Free energy of the Potts lattice gas on the square lattice

The infinite square lattice has a site at each integer (x,y). Bonds join sites that differ by (1,0) or (0,1). Each site is empty (0, with n = 0) or holds a particle a, b or c (n = 1). sᵢⱼ is 1 for two particles of the same species and otherwise 0. The Boltzmann weight has a factor 2^sᵢⱼ for each bond and (1/3)^nᵢ for each site. Bound κ = lim Z^(1/N), where Z sums these weights on a rectangle of N sites with free boundaries. The free energy per site is −kT ln κ.

Bounds are rounded outwards (lower ones down, upper ones up), and the gaps between them come from the printed numbers.

Let λₙ and μₙ be the growth factors of Z per row on an open strip and on a cylinder, with rows of n sites. Building Z column by column instead uses a matrix S that is symmetric, because the weights are mirror symmetric. It is also positive semidefinite, by Schur's product theorem, since the matrix of weights along a bond of a row is. Rayleigh's principle for S, with half of a strip as trial vector, gives κ^(n−m) ≥ λₙ/λₘ for any m < n, and tr Sⁿ gives κⁿ ≤ μₙ (Calkin–Wilf).

Each growth factor is the top eigenvalue of a transfer matrix T. Rows equivalent under spatial symmetry, exchanging b with c or exchanging a with b form one class. Entry (i, j) sums the weights of all rows of class j that can follow one of class i.

Strip of 1, on 0, a: 3T = [3 3; 3 4], so λ₁ = (7 + √37)/6 ≈ 2.1805.
Strip of 2, on 00, 0a, aa, ab: 9T = [9 18 6 6; 9 21 8 8; 9 24 12 10; 9 24 10 11] maps (31, 37, 45, 44) to (1479, 1768, 2147, 2101), so 1479/31 ≤ 9λ₂ ≤ 1768/37. Numerically, λ₂ ≈ 5.3056.
Cylinder of 2, joined both ways round, on 00, 0a, aa, ab: 9T = [9 18 12 6; 9 21 16 8; 9 24 24 10; 9 24 20 11] maps (37, 45, 57, 54) to (2151, 2622, 3321, 3147), so 2151/37 ≤ 9μ₂ ≤ 3147/54. Numerically, μ₂ ≈ 6.4724.
Strip of 3, on 000, 00a, 0a0, 0aa, 0ab, a0a, a0b, aaa, aab, aba, abc: 27T = [27 54 27 36 36 9 18 12 24 6 6; 27 63 27 42 42 12 24 16 32 8 8; 27 54 36 48 48 9 18 16 32 8 8; 27 63 36 60 54 12 24 24 44 10 10; 27 63 36 54 57 12 24 20 42 11 11; 27 72 27 48 48 18 30 24 40 12 10; 27 72 27 48 48 15 33 20 44 10 11; 27 72 36 72 60 18 30 40 56 14 12; 27 72 36 66 63 15 33 28 60 13 14; 27 72 36 60 66 18 30 28 52 17 14; 27 72 36 60 66 15 33 24 56 14 16] maps (26, 31, 31, 38, 37, 37, 37, 46, 45, 44, 44) to (9072, 10854, 10971, 13345, 13042, 13019, 12971, 16286, 15841, 15540, 15492), so 9072/26 ≤ 27λ₃ ≤ 16286/46. Numerically, λ₃ ≈ 13.027.
Cylinder of 3, on 000, 00a, 0aa, 0ab, aaa, aab, abc: 27T = [27 81 54 54 24 36 6; 27 90 66 66 32 48 8; 27 99 84 78 48 64 10; 27 99 78 81 40 64 11; 27 108 108 90 80 84 12; 27 108 96 96 56 86 14; 27 108 90 99 48 84 16] maps (24, 29, 36, 35, 46, 43, 42) to (9735, 11816, 14653, 14216, 18614, 17458, 16977), so 16977/42 ≤ 27μ₃ ≤ 11816/29. Numerically, μ₃ ≈ 15.047.

Each eigenvalue lies between a Rayleigh quotient and the largest ratio (Tv)ᵢ/vᵢ of a positive vector (Collatz–Wielandt), and what follows uses those enclosures unrounded, or the exact values. The table takes the best m, and gives the least gap so far in ln κ over the estimated entropy, Δ ≈ 1.31 per site.
n | m | κ ≥ | κ ≤ | gap/Δ | time
2 | 1 | 2.4332 | 2.5441 | 3.4% | <0.01 s
3 | 2 | 2.4553 | 2.4688 | 0.42% | <0.01 s
4 | 3 | 2.4570 | 2.4591 | 0.065% | <0.01 s
5 | 4 | 2.45720 | 2.45755 | 0.011% | 0.02 s
6 | 5 | 2.457217 | 2.457281 | 0.0020% | 0.09 s
7 | 6 | 2.457218 | 2.457232 | 0.00043% | 0.4 s
8 | 7 | 2.4572184 | 2.4572212 | 8.7×10⁻⁵% | 2 s
9 | 8 | 2.45721848 | 2.45721905 | 1.8×10⁻⁵% | 11 s

Altogether 0.89903001 ≤ ln κ ≤ 0.89903025. With all weights raised to the powers 1 ∓ 0.002, μ₈ gives κ ≤ 2.45923175 and κ ≤ 2.45521375. As ln κ is convex in that power, chords to κ ≥ 2.45721848 bound its slope, the mean log weight per site: −0.4095 ≤ ⟨ln w⟩ ≤ −0.4080. So the entropy has 1.3070 ≤ ln κ − ⟨ln w⟩ ≤ 1.3086.